Casimir bounds for Fe₆Mn as a centred wheel with 6 spokes

Sites 1…6 are Fe³⁺ (s = 5/2); site 7 is Mn²⁺ (s = 5/2). H = Σ J Sᵢ·Sⱼ over 12 bonds (model values, cm⁻¹):
J = 20 on 1–7, 2–7, 3–7, 4–7, 5–7, 6–7
J = 10 on 1–2, 1–6, 2–3, 3–4, 4–5, 5–6
Bound E₀, the lowest of its 279,936 energies, by splitting H into solvable pieces.

Bounds are rounded outwards (lower ones down, upper ones up). Gaps, the slack and its shares come from the printed numbers.

If H is a sum of pieces, E₀ is at least the sum of their lowest eigenvalues. S(A) sums the spins on the sites A, so S(A)² = Σ s(s+1) + 2Σ Sᵢ·Sⱼ. Two such spins of sizes a and b, coupled to c (written a ⊗ b → c), have S(A)·S(B) = [c(c+1) − a(a+1) − b(b+1)]/2. Images are under the 12 symmetries generated by (2 6)(3 5) and (1 2 3 4 5 6).

Minimizing each bond, E₀ ≥ −6×10×(5/2)×(5/2 + 1) − 6×20×(5/2)×(5/2 + 1) = −1575. That would need S₇·S(1…6) = −6×8.75 = −52.5, below its minimum −40.

A star is a site with some of its neighbours. A linear program shares the couplings among stars:
  15 S₇·S(1…6) ≥ −15×(5/2)×(15 + 1) = −600
  5 S₁·S(2,6,7) ≥ −5×(5/2)×(15/2 + 1) = −106.25; likewise S₂·S(1,3,7), S₃·S(2,4,7), S₄·S(3,5,7), S₅·S(4,6,7) and S₆·S(1,5,7)
Pairs in several pieces get their full J: 2×5 = 10 on 1–2; 15 + 5 = 20 on 1–7 (and pairs equivalent by symmetry). So E₀ ≥ −600 − 6×106.25 = −1237.5. No weights do better: ⟨Sᵢ·Sⱼ⟩ = −175/24 on 1–2, 1–6, 2–3, 3–4, 4–5, 5–6; −20/3 on 1–7, 2–7, 3–7, 4–7, 5–7, 6–7 obeys all such inequalities at this energy. But it makes S(1,2,7)² = 26.25 + 2×(−175/24 − 2×20/3) = −15, below its minimum 0.75.

Adding triangles:
  5 S(1,2,7)² ≥ 5×(1/2)×(3/2) = 3.75; likewise S(1,6,7)², S(2,3,7)², S(3,4,7)², S(4,5,7)² and S(5,6,7)²
Pairs in several pieces get their full J: 2×10 = 20 on 1–7 (and pairs equivalent by symmetry). Subtract the squares' s(s+1) terms, 90×8.75 = 787.5. So E₀ ≥ 6×3.75 − 787.5 = −765. Bicliques such as S(1,3)·S(2,7) gain nothing.

S(A)², S(B)² and S(A)·S(B) commute, so mixed pieces are solvable too, bonded or not:
  16 S₇·S(1…6) + 2.75 S(1…6)² is least at 5/2 ⊗ 7 → 9/2: 16×(−20) + 2.75×56 = −166
  −2.75 S₁·S(3,4,5,7) + 1.125 S(3,4,5,7)² is least at 5/2 ⊗ 3 → 11/2: −2.75×7.5 + 1.125×12 = −7.125 [6 images]
  −2.25 S₁·S₃ ≥ −2.25×(5/2)×(5/2) = −14.0625; likewise S₁·S₅, S₂·S₄, S₂·S₆, S₃·S₅ and S₄·S₆
Pairs in several pieces get their full J: 5.5 + 2×2.25 = 10 on 1–2; 5.5 + 2.25 − 2.25 − 2×2.75 = 0 on 1–3; 5.5 − 2×2.75 = 0 on 1–4; 16 + 3×2.25 − 2.75 = 20 on 1–7 (and pairs equivalent by symmetry). Subtract the squares' s(s+1) terms, 43.5×8.75 = 380.625. So E₀ ≥ −166 − 6×7.125 − 6×14.0625 − 380.625 = −673.75.

Any state's mean energy bounds E₀ from above. A collinear state with 2, 4, 6 down frustrates 1–7, 3–7, 5–7 and gives −3×125 − 6×62.5 + 3×125 = −375. In a coupled state Sᵢ acts as gᵢS(A) (projection theorem), with g = 1 at first. Joining A to B adds the energy K times the product S(A)·S(B), where K = Σ J gᵢgⱼ over the bonds between them:
  Align S(1,3,5) to 15/2: g = 1/3.
  Align S(2,4,6) to 15/2: g = 1/3.
  S(1,3,5) with S(2,4,6), 15/2 ⊗ 15/2 → 7: product (56 − 63.75 − 63.75)/2 = −35.75, K = 6×10×(1/3)×(1/3) = 20/3, energy −715/3; g scales by 1/2 and 1/2.
  S(1…6) with S₇, 7 ⊗ 5/2 → 9/2: product (24.75 − 56 − 8.75)/2 = −20, K = 6×20×(1/6) = 20, energy −400.
So E₀ ≤ −715/3 − 400 = −1915/3, with S = 9/2.

method | certified E₀ | relative gap to −646.55
12 bonds | ≥ −1575.00 | 144%
+ 81 stars | ≥ −1237.50 | 91%
+ 6 triangles | ≥ −765.00 | 18%
+ 6 bicliques | ≥ −765.00 | 18%
13 pieces as above | ≥ −673.75 | 4.2%
best mixed pieces found (<0.1 s) | ≥ −673.41 | 4.2%
SDP, ⟨O†O⟩ ≥ 0 for O linear in the spins (4 moments, <0.1 s) | ≥ −787.51 | 22%
SDP, O quadratic (34 moments, <0.1 s) | ≥ −649.99 | 0.53%
collinear | ≤ −375.00 | 42%
coupled | ≤ −638.33 | 1.3%
matrix-product state (80 multiplets kept, S = 9/2, 2 s) | ≤ −646.55 | 0

Uncertified ⟨Sᵢ·Sⱼ⟩, averaged over images, in the matrix-product state (coupled state in brackets): −4.11 (−3.97) on 1–2, −3.33 (−3.33) on 1–7. The last split's slack, −646.55 + 673.75 = 27.2, divides among its pieces by how far their means in that state (from unrounded correlations) exceed their minima:
piece | mean | minimum | share with images
−2.75 S₁·S(3,4,5,7) + 1.125 S(3,4,5,7)² | −3.09 | −7.125 | 89%
−2.25 S₁·S₃ | −13.57 | −14.0625 | 11%
16 S₇·S(1…6) + 2.75 S(1…6)² | −165.999 | −166 | <0.5%